Density-matrix bounds for nitrous oxide (N₂O) as the N1–N2 bond stretches, (8e, 8o)

The model geometry is linear, with these bond lengths in Å: N1–N2 1.13; N2–O 1.17. From there N1–N2 is set to r = 1, 1.13, 1.4, 1.6, 1.9, 2.3 and 2.8 Å, the pieces moving rigidly. At each point H is the Coulomb Hamiltonian of 8 electrons in the 8 natural orbitals of a ¹A₁ CASSCF/cc-pVDZ solution, with 7 inner orbitals (5 a₁, 1 b₁, 1 b₂) kept full. This finite model is defined by its integrals in double precision, and its lower bounds say nothing about the continuum.

Orbitals at 1.13 Å (C2v labels; main atomic weights):
1 (a₁): σ(N2–O); O 2p 48%, N2 2s 36%
2 (a₁): σ(N1–N2); N1 2p 46%, N2 2p 35%
3 (b₁), 4 (b₂): π(N1–N2); N1 2p 55%, N2 2p 39%
5 (b₁), 6 (b₂): π*(N1–N2, N2–O); N1 2p 44%, N2 2p 43%
7 (a₁): σ*(N1–N2, N2–O); N2 2s 44%, N1 2p 28%
8 (a₁): σ*(N1–N2, N2–O); N2 2p 38%, O 2p 27%, O 2s 11%

E(r) is H's lowest singlet eigenvalue, in millihartree (mEh) from −183.692 hartree. The correlation energy will mean its depth below the restricted Hartree–Fock solution of H that is reached from Φ, the closed-shell determinant of these orbitals with most weight in that state. How do the lower bounds hold up along this path, and do MP2 or coupled cluster fall below them?

Energy bounds are rounded outwards (lower ones down, upper ones up), and MP2, CCSD and CCSD(T) energies towards E. The bounds' gaps, and the percentages that follow, come from the printed numbers.

⟨H⟩ is linear in the one- and two-electron density matrices (the moments), so its minimum under conditions that every state obeys is a lower bound, here certified in interval arithmetic. The minimizing moments are called the optimum. With annihilators a, occupations n = a†a and their total N, ⟨B†B⟩ ≥ 0 for any linear combination B of monomials aa (D), a†a† (Q) or a†a (G). For aaa (T1) or a†aa (T2), the three-electron terms cancel in ⟨B†B + BB†⟩ ≥ 0. The moments are spin-invariant, and obey the sum rules ⟨X(N − 8)⟩ = ⟨XS_z⟩ = 0 for X = 1 or a†a.

Full CI gives the trial state Ψ (¹A₁), which is numerically exact, so the gaps below are the lower bounds' own slack.
r | natural occupations | weight of Φ | correlation energy | E ≤
1 Å | 1.99 1.98 1.96 1.96 0.04 0.04 0.02 0.01 | 0.95 | 135 | −108.074
1.13 Å | 1.99 1.98 1.94 1.94 0.06 0.06 0.02 0.01 | 0.92 | 160 | −160.736
1.4 Å | 1.99 1.95 1.88 1.88 0.13 0.13 0.05 0.01 | 0.86 | 214 | −71.60
1.6 Å | 1.99 1.93 1.81 1.81 0.19 0.19 0.07 0.01 | 0.79 | 234 | 12.23
1.9 Å | 1.99 1.90 1.71 1.71 0.27 0.27 0.12 0.01 | 0.70 | 220 | 100.94
2.3 Å | 1.99 1.98 1.43 1.21 0.79 0.57 0.02 0.01 | 0.43 | 237 | 136.457
2.8 Å | 1.99 1.98 1.09 1.07 0.93 0.91 0.02 0.01 | 0.29 | 285 | 129.429

Lower bounds, with each gap as a share of the correlation energy:
r | DQ | DQG | DQG+T1 | DQG+T1+T2
1 Å | −749 (475%) | −120.05 (8.9%) | −112.08 (3.0%) | −108.607 (0.39%)
1.13 Å | −964 (502%) | −175.41 (9.2%) | −166.65 (3.7%) | −161.716 (0.61%)
1.4 Å | −1312 (580%) | −94.2 (11%) | −83.34 (5.5%) | −74.38 (1.3%)
1.6 Å | −1564 (674%) | −17.3 (13%) | −4.35 (7.1%) | 7.72 (1.9%)
1.9 Å | −1821 (874%) | 64.5 (17%) | 79.2 (9.9%) | 94.09 (3.1%)
2.3 Å | −1846 (836%) | 122.92 (5.7%) | 132.17 (1.8%) | 135.796 (0.28%)
2.8 Å | −2039 (761%) | 121.63 (2.7%) | 127.595 (0.64%) | 129.305 (0.044%)
mean seconds | 0.2 | 0.3 | 0.6 | 3.2

Next is the DQG optimum, uncertified. An eigenvalue is the least value of a condition's mean square over B with coefficients of norm 1 (– if above −10⁻⁵). At 2.3 Å and 2.8 Å another singlet is so close that the optimum may resemble a mixture of states.
r | DQG gap | largest difference from Ψ's occupations | T1 eigenvalue | T2 eigenvalue | gap closed by T1
1 Å | 11.976 | 0.0052 | −0.0048 | −0.0063 | 67%
1.13 Å | 14.674 | 0.0079 | −0.0061 | −0.0080 | 60%
1.4 Å | 22.6 | 0.019 | −0.010 | −0.015 | 48%
1.6 Å | 29.53 | 0.025 | −0.015 | −0.024 | 44%
1.9 Å | 36.44 | 0.043 | −0.025 | −0.039 | 40%
2.3 Å | 13.537 | 0.067 | −0.071 | −0.070 | 68%
2.8 Å | 7.799 | 0.020 | −0.095 | −0.13 | 76%

At 1.13 Å, Ψ has the leading weights |22220000⟩ 0.925, |22111100⟩ 0.018, |22022000⟩ 0.014 (digits are occupations of that point's natural orbitals, in order). The DQG optimum violates T1, for example on orbitals 1 [σ(N2–O)], 5 [π*(N1–N2, N2–O)] and 7, 8 [σ*(N1–N2, N2–O)]. Take B₁ = a₇↑a₅↑a₁↓ and B₂ = a₈↑a₅↑a₁↓ (braces are anticommutators).
rounded mean of | Ψ | DQG
{B₁†, B₁} = n₁↓n₅↑n₇↑ + (1−n₁↓)(1−n₅↑)(1−n₇↑) = 1 − n₁↓ − n₅↑ − n₇↑ + n₁↓n₅↑ + n₁↓n₇↑ + n₅↑n₇↑ | 0.0052 | 0.0027
{B₂†, B₂} = n₁↓n₅↑n₈↑ + (1−n₁↓)(1−n₅↑)(1−n₈↑) | 0.0033 | −0.0002
{B₁†, B₂} = [n₁↓n₅↑ − (1−n₁↓)(1−n₅↑)]a†₇↑a₈↑ = −(1 − n₁↓ − n₅↑)a†₇↑a₈↑ | −0.0029 | −0.0023
The last column's −0.0002 for B₂ is already impossible, and the cross term makes it worse. For B = B₁ + B₂, ⟨B†B + BB†⟩ = 0.0027 − 0.0002 − 2×0.0023 = −0.0021, against 0.0027 in Ψ. Alone, this 2×2 block gives E ≥ −175.36, closing 0.3% of the gap.

That optimum also violates T2, for example on orbitals 4 [π(N1–N2)] and 5, 6 [π*(N1–N2, N2–O)]. Take B₁ = a†₅↓a₆↑a₄↓ and B₂ = a†₅↑a₆↑a₄↑.
rounded mean of | Ψ | DQG
{B₁†, B₁} = n₄↓(1−n₅↓)n₆↑ + (1−n₄↓)n₅↓(1−n₆↑) = n₅↓ − n₄↓n₅↓ + n₄↓n₆↑ − n₅↓n₆↑ | 0.0092 | 0.0057
{B₂†, B₂} = n₄↑(1−n₅↑)n₆↑ + (1−n₄↑)n₅↑(1−n₆↑) | 0.0030 | 0.0024
{B₁†, B₂} = −[n₆↑ + (1−n₆↑)]a†₄↓a†₅↑a₅↓a₄↑ = −a†₄↓a†₅↑a₅↓a₄↑ | −0.0028 | −0.0050
In the last column the cross term's size exceeds the Cauchy–Schwarz limit √(0.0057×0.0024) = 0.0037. For B = B₁ + B₂, ⟨B†B + BB†⟩ = 0.0057 + 0.0024 − 2×0.0050 = −0.0019, against 0.0066 in Ψ. Alone, this 2×2 block gives E ≥ −175.39, closing 0.1% of the gap.

At 1.9 Å, where the DQG gap is largest in mEh, Ψ has the leading weights |22220000⟩ 0.701, |22111100⟩ 0.057, |22022000⟩ 0.055. The DQG optimum violates T1, for example on orbitals 2 [σ(N1–N2)], 3, 4 [π(N1–N2)], 6 [π*(N1–N2, N2–O)] and 7 [σ*(N1–N2)]. Take B₁ = a₆↑a₃↑a₂↓ and B₂ = a₇↓a₄↑a₃↑.
rounded mean of | Ψ | DQG
{B₁†, B₁} = n₂↓n₃↑n₆↑ + (1−n₂↓)(1−n₃↑)(1−n₆↑) = 1 − n₂↓ − n₃↑ − n₆↑ + n₂↓n₃↑ + n₂↓n₆↑ + n₃↑n₆↑ | 0.102 | 0.134
{B₂†, B₂} = n₃↑n₄↑n₇↓ + (1−n₃↑)(1−n₄↑)(1−n₇↓) | 0.028 | 0.000
{B₁†, B₂} = −[n₃↑ + (1−n₃↑)]a†₂↓a†₆↑a₇↓a₄↑ = −a†₂↓a†₆↑a₇↓a₄↑ | −0.020 | −0.038
In the last column B₂ has a mean square of about zero, which by Cauchy–Schwarz leaves no room for such a cross term. For B = B₁ + 3B₂, ⟨B†B + BB†⟩ = 0.134 + 9×0.000 − 6×0.038 = −0.094, against 0.234 in Ψ. Alone, this 2×2 block gains next to nothing.

That optimum also violates T2, for example on orbitals 2 [σ(N1–N2)], 3, 4 [π(N1–N2)], 6 [π*(N1–N2, N2–O)] and 7 [σ*(N1–N2)]. Take B₁ = a†₇↓a₆↑a₃↑ and B₂ = a†₂↓a₄↑a₃↑.
rounded mean of | Ψ | DQG
{B₁†, B₁} = n₃↑n₆↑(1−n₇↓) + (1−n₃↑)(1−n₆↑)n₇↓ = n₇↓ + n₃↑n₆↑ − n₃↑n₇↓ − n₆↑n₇↓ | 0.104 | 0.135
{B₂†, B₂} = (1−n₂↓)n₃↑n₄↑ + n₂↓(1−n₃↑)(1−n₄↑) | 0.028 | 0.001
{B₁†, B₂} = [n₃↑ + (1−n₃↑)]a†₂↓a†₆↑a₇↓a₄↑ = a†₂↓a†₆↑a₇↓a₄↑ | 0.020 | 0.038
In the last column the cross term's size exceeds the Cauchy–Schwarz limit √(0.135×0.001) = 0.012. For B = B₁ − 3B₂, ⟨B†B + BB†⟩ = 0.135 + 9×0.001 − 6×0.038 = −0.084, against 0.236 in Ψ. Alone, this 2×2 block gains next to nothing.

At 2.8 Å, Ψ has the leading weights |22220000⟩ 0.287, |22202000⟩ 0.249, |22020200⟩ 0.239. The DQG optimum violates T1, for example on orbitals 3 [N1 2pπ], 4 [mixed π] and 6 [N1 2pσ]. Take B₁ = a₆↑a₄↓a₄↑ and B₂ = a₆↑a₃↓a₃↑.
rounded mean of | Ψ | DQG
{B₁†, B₁} = n₄↑n₄↓n₆↑ + (1−n₄↑)(1−n₄↓)(1−n₆↑) = 1 − n₄↑ − n₄↓ − n₆↑ + n₄↑n₄↓ + n₄↑n₆↑ + n₄↓n₆↑ | 0.496 | 0.366
{B₂†, B₂} = n₃↑n₃↓n₆↑ + (1−n₃↑)(1−n₃↓)(1−n₆↑) | 0.000 | −0.019
{B₁†, B₂} = [n₆↑ + (1−n₆↑)]a†₄↑a†₄↓a₃↓a₃↑ = a†₄↑a†₄↓a₃↓a₃↑ | 0.000 | 0.174
The last column's −0.019 for B₂ is already impossible, and the cross term makes it worse. For B = B₁ − 2B₂, ⟨B†B + BB†⟩ = 0.366 − 4×0.019 − 4×0.174 = −0.406, against 0.496 in Ψ. Alone, this 2×2 block gives E ≥ 121.65, closing 0.3% of the gap.

MP2, CCSD (iterated from the CISD amplitudes) and CCSD(T) are floating-point values for the same H, on the restricted Hartree–Fock solution that Φ relaxes to. A value below a lower bound is marked with the first rung that shows it. Unmarked values lie above E.
r | HOMO–LUMO gap (hartree) | MP2 | CCSD | CCSD(T)
1 Å | 1.09 | −99.1 | −107.03 | −107.24
1.13 Å | 0.88 | −156.2 | −158.6 | −159.01
1.4 Å | 0.59 | −82.4 < DQG+T1+T2 | −64.1 | −66.9
1.6 Å | 0.46 | 43.7 | 25.8 | 14.4
1.9 Å | 0.35 | 185.8 | 121.7 | 111.2
2.3 Å | 0.25 | 240.3 | 137.69 | 136.85
2.8 Å | 0.19 | 238.0 | 129.87 | 129.509
MP2 is below this H's exact energy at 1.4 Å, by at least −74.38 − (−82.4) = 8.02 mEh (3.7% of the correlation energy).

One point's lower bound and another's upper bound enclose E(2.8 Å) − E(1.13 Å), which the trial energies put at 290.165.
conditions | at least | at most | width over that
DQG | 121.63 − (−160.736) = 282.366 | 129.429 − (−175.41) = 304.839 | 7.7%
DQG+T1 | 127.595 − (−160.736) = 288.331 | 129.429 − (−166.65) = 296.079 | 2.7%
DQG+T1+T2 | 129.305 − (−160.736) = 290.041 | 129.429 − (−161.716) = 291.145 | 0.38%
DQG proves that 1.13 Å is the lowest of these points in this orbital space, whereas DQ cannot rule out 1 Å, 1.4 Å, 1.6 Å, 1.9 Å, 2.3 Å or 2.8 Å.